Metropolis dynamics of a binary source with two bits of memory

A doubly infinite stationary sequence of bits continues with a 1 after 00, 01, 10 and 11 with probabilities 3/4, 1/2, 1/3 and 1/4. Each site flips at the rate min(1, new probability/old probability). Bound the generator's gap Δ in equilibrium.

All bounds are rounded outwards (lower ones down, upper ones up), and the certificate's g − Σa is rounded down. The percentage width comes from the printed bounds, as does the percentage after “at least”, which is rounded down.

Minus the generator is H = Σhᵢ, where hᵢ flips site i (the dot), and is a projector times the sum g of its two rates:
context | 0 → 1 | 1 → 0 | g
00·00 | 1 | 1/16 | 17/16
00·01 10·00 | 1 | 3/8 | 11/8
00·10 01·00 | 1 | 1/3 | 4/3
00·11 11·00 | 1 | 1 | 2
01·01 10·10 | 1/2 | 1 | 3/2
01·10 | 1 | 8/9 | 17/9
01·11 11·10 | 3/8 | 1 | 11/8
10·01 | 4/9 | 1 | 13/9
10·11 11·01 | 1/6 | 1 | 7/6
11·11 | 1/8 | 1 | 9/8

Path coupling gives Δ ≥ κ if a one-site difference between two copies always heals faster, by κ, than it spreads. It spreads to a neighbour at the difference of that neighbour's two flip rates. The worst contexts, one for each net rate:
context | healing rate | spreading rates at offsets −2,−1,1,2 | net
0101·0011 | 4/3 | 5/8, 5/8, 5/18, 5/6 | −37/36
0110·0110 | 13/9 | 2/3, 5/8, 5/8, 2/3 | −41/36
0110·0011 | 11/8 | 2/3, 5/8, 1/2, 5/6 | −5/4
0100·0011 | 17/16 | 1/2, 1/2, 1/2, 5/6 | −61/48
1100·0011 | 17/16 | 5/6, 1/2, 1/2, 5/6 | −77/48
So it fails.

On 2 free sites (in parentheses) between fixed ones, the slowest blocks of H are
00(00,01,10,11)00: [[96,−48,−48,0], [−3,51,0,−48], [−3,0,51,−48], [0,−16,−16,32]]/48, characteristic polynomial x(16x − 17)(48x² − 179x + 162), eigenvalues 0, 17/16, (179 − √937)/96, (179 + √937)/96
00(00,01,10,11)01 (and 1 more with this spectrum): [[96,−48,−48,0], [−18,66,0,−48], [−3,0,27,−24], [0,−16,−48,64]]/48, characteristic polynomial x(384x³ − 2024x² + 3313x − 1660), eigenvalues 0, 0.971, 1.74, 2.56
01(00,01,10,11)01 (and 1 more with this spectrum): [[26,−8,−18,0], [−18,36,0,−18], [−6,0,9,−3], [0,−16,−18,34]]/18, characteristic polynomial x(162x³ − 945x² + 1657x − 890), eigenvalues 0, 1.07, 1.64, 3.12
10(00,01,10,11)01: [[16,−8,−8,0], [−3,7,0,−4], [−3,0,7,−4], [0,−8,−8,16]]/8, eigenvalues 0, 7/8, 2, 23/8

On 3 free sites, the slowest blocks of H are
01(000,001,010,011,100,101,110,111)10: [[176,−72,−32,0,−72,0,0,0], [−24,72,0,−12,0,−36,0,0], [−72,0,216,−72,0,0,−72,0], [0,−72,−64,163,0,0,0,−27], [−24,0,0,0,72,−36,−12,0], [0,−72,0,0,−72,153,0,−9], [0,0,−64,0,−72,0,163,−27], [0,0,0,−72,0,−72,−72,216]]/72, eigenvalues 0, 0.880, 1.15, 2.09, 2.38, …
10(000,001,010,011,100,101,110,111)11 (and 1 more with this spectrum): [[216,−72,−72,0,−72,0,0,0], [−72,176,0,−72,0,−32,0,0], [−27,0,90,−27,0,0,−36,0], [0,−72,−72,156,0,0,0,−12], [−27,0,0,0,75,−12,−36,0], [0,−72,0,0,−72,171,0,−27], [0,0,−72,0,−72,0,153,−9], [0,0,0,−72,0,−72,−72,216]]/72, eigenvalues 0, 0.876, 1.23, 2.14, 2.50, …

A short certificate, checked exactly, is M = 0.5{h₁,h₂} + 0.5{h₂,h₃} + {h₁,h₃} + ΣᵢΣ_P aᵢ(P) g(P) Pᵢ ≥ 0, where h = Σg(P) P, with one projector P for each context:
context | g | a₁, a₂, a₃ | g − Σa
00·00 | 17/16 | 0.3, 0.15, 0.3 | 0.3125
00·01 | 11/8 | 0.3, −0.05, 0.81 | 0.315
00·10 | 4/3 | 0.3, 0.1, 0.62 | 0.313
00·11 | 2 | 0.6, 0.34, 0.75 | 0.31
01·00 | 4/3 | 0.65, 0.08, 0.29 | 0.313
01·01 | 3/2 | 0.53, 0.3, 0.36 | 0.31
01·10 | 17/9 | 0.75, 0.1, 0.72 | 0.318
01·11 | 11/8 | 0.8, 0.2, 0.06 | 0.315
10·00 | 11/8 | 0.85, −0.06, 0.27 | 0.315
10·01 | 13/9 | 0.55, 0, 0.58 | 0.314
10·10 | 3/2 | 0.35, 0.31, 0.53 | 0.31
10·11 | 7/6 | 0.15, 0.1, 0.6 | 0.316
11·00 | 2 | 0.77, 0.34, 0.58 | 0.31
11·01 | 7/6 | 0.6, 0.1, 0.15 | 0.316
11·10 | 11/8 | 0.05, 0.2, 0.81 | 0.315
11·11 | 9/8 | 0.6, −0.3, 0.51 | 0.315
The anticommutators have total weight 1 at each distance up to 2, as in H², and farther terms commute and have products ≥ 0. So the translates of M add up to at most H² − 0.31H, and Δ ≥ 0.31.

The transfer matrix on 00, 01, 10, 11 is [[3,9,0,0], [0,0,6,6], [8,4,0,0], [0,0,9,3]]/12. From (x − 1)(48x³ + 24x² + 19x + 5) = 0 its top eigenvalue is 1, with left vector (8, 9, 9, 6) and right (1, 1, 1, 1). So P(000) = 1/16, P(001) = 3/16, P(010) = 9/64, P(011) = 9/64, P(100) = 3/16, P(101) = 3/32, P(110) = 9/64, P(111) = 3/64.

Upper bounds. A test function Σₓe^(ikx)uₓ gives Δ ≤ f/S, its Dirichlet form over its variance, per site. Below, [w] is 1 where the string w occurs and 0 elsewhere. For u = [0] at k = π/2, f sums probability × rate × |change|² over one direction of each move that contributes: 00(1→0)00 1/16 × 1/16 × 1; 00(1→0)01 1/32 × 3/8 × 1; 00(1→0)10 9/128 × 1/3 × 1; 00(1→0)11 3/128 × 1 × 1; 10(1→0)00 1/32 × 3/8 × 1; 10(1→0)01 1/64 × 1 × 1; 10(1→0)1 3/64 × 1 × 1; 01(1→0)00 9/128 × 1/3 × 1; 01(1→0)01 9/256 × 1 × 1; 01(1→0)10 27/1024 × 8/9 × 1; 01(1→0)11 9/1024 × 1 × 1; 11(1→0) 3/64 × 1 × 1. S is the Fourier sum of the covariances at all distances. The best few distinct bounds from each length of string, with k the best multiple of π/2 or π/3 for each u:
u | mean | covariance at distance 0, 1, … | k | S | f | Δ ≤
[0] | 17/32 | 255/1024, −33/1024, −81/1024 | π/2 | 0.460 | 281/1024 | 0.597
[00] | 1/4 | 3/16, 0, −3/64 | π/2 | 783/2404 | 35/128 | 0.840
[01] | 9/32 | 207/1024, −81/1024, −33/1024 | π/2 | 0.28031 | 281/1024 | 0.979
[001] | 3/16 | 39/256, −9/256, −9/256 | π/2 | 2415/9616 | 65/256 | 1.02
[010] | 9/64 | 495/4096, −81/4096, 15/4096 | 2π/3 | 0.183 | 103/512 | 1.10
[1001] | 9/64 | 495/4096, −81/4096, −81/4096, 63/4096 | 2π/3 | 0.18632 | 393/2048 | 1.03
Optimizing u on 3, 4, 5, 7, 9 sites (4, 8, 16, 64, 256 parameters, 0.7 s) gives Δ ≤ 0.528, 0.5240, 0.5203, 0.5200, 0.5200 at k = 9π/16.

Lower bounds. Let εₘ be the least nonzero level of m consecutive terms with the worst fixed boundary. Terms more than 2 apart commute, so their products are ≥ 0, and ‖h‖ ≤ 2. Squaring the block and adding its translates, as Knabe did, then gives Δ ≥ (mεₘ − 2² × 2)/(m − 2), which no length below makes positive. More flexibly, a semidefinite program makes Σᵢⱼhᵢhⱼ/(m − |i − j|) − γΣhᵢ/m + Y⊗1 − 1⊗Y ≥ 0 on the block, where Y acts on the excited states of m − 1 terms, within each class of strings that they connect. Over all translates Y cancels and only distant products are missing, so H² ≥ γH and Δ ≥ γ.
m | largest matrix | εₘ ≥ | that boundary | unknowns in Y | γ | seconds
3 | 8 | 0.8763 | 10…11 | 96 | 0.449 | 0.09
4 | 16 | 0.7666 | 10…01 | 448 | 0.505 | 0.2
5 | 32 | 0.7126 | 01…10 | 1920 | 0.5160 | 2
6 | 64 | 0.6711 | 00…10 | – | not run | 0.03
7 | 128 | 0.6541 | 00…00 | – | not run | 0.1
8 | 256 | 0.6143 | 01…10 | – | not run | 0.5

What mattered at m = 5. Each version of that inequality is limited by a worst block state (uncertified), whose products at distance 0, 1, … add up to about the best γ, in units of its energy. With Y = 0 it has 21, 2, 54, 2, 21% of its energy on successive terms, whereas Y forces equal shares.
version | % of its energy in the leading contexts | products by distance | γ
Y = 0 | 01·01: 17, 10·10: 17, 00·10: 10, 01·00: 10, the rest: 45 (100% in all before rounding) | 1.479, −0.124, −1.106, 0.011, 0.007 | 0.266
no products beyond distance 2 | 01·01: 12, 10·10: 12, 00·10: 10, 01·00: 10, the rest: 56 | 1.458, −0.189, −0.791 | 0.477
full | 01·01: 12, 10·10: 12, 00·10: 10, 01·00: 10, the rest: 56 | 1.476, −0.172, −0.804, 0.011, 0.005 | 0.5160

So 0.5160 ≤ Δ ≤ 0.5200, a width of 0.77% of the upper bound. The level ε₈ exceeds Δ by at least 18%.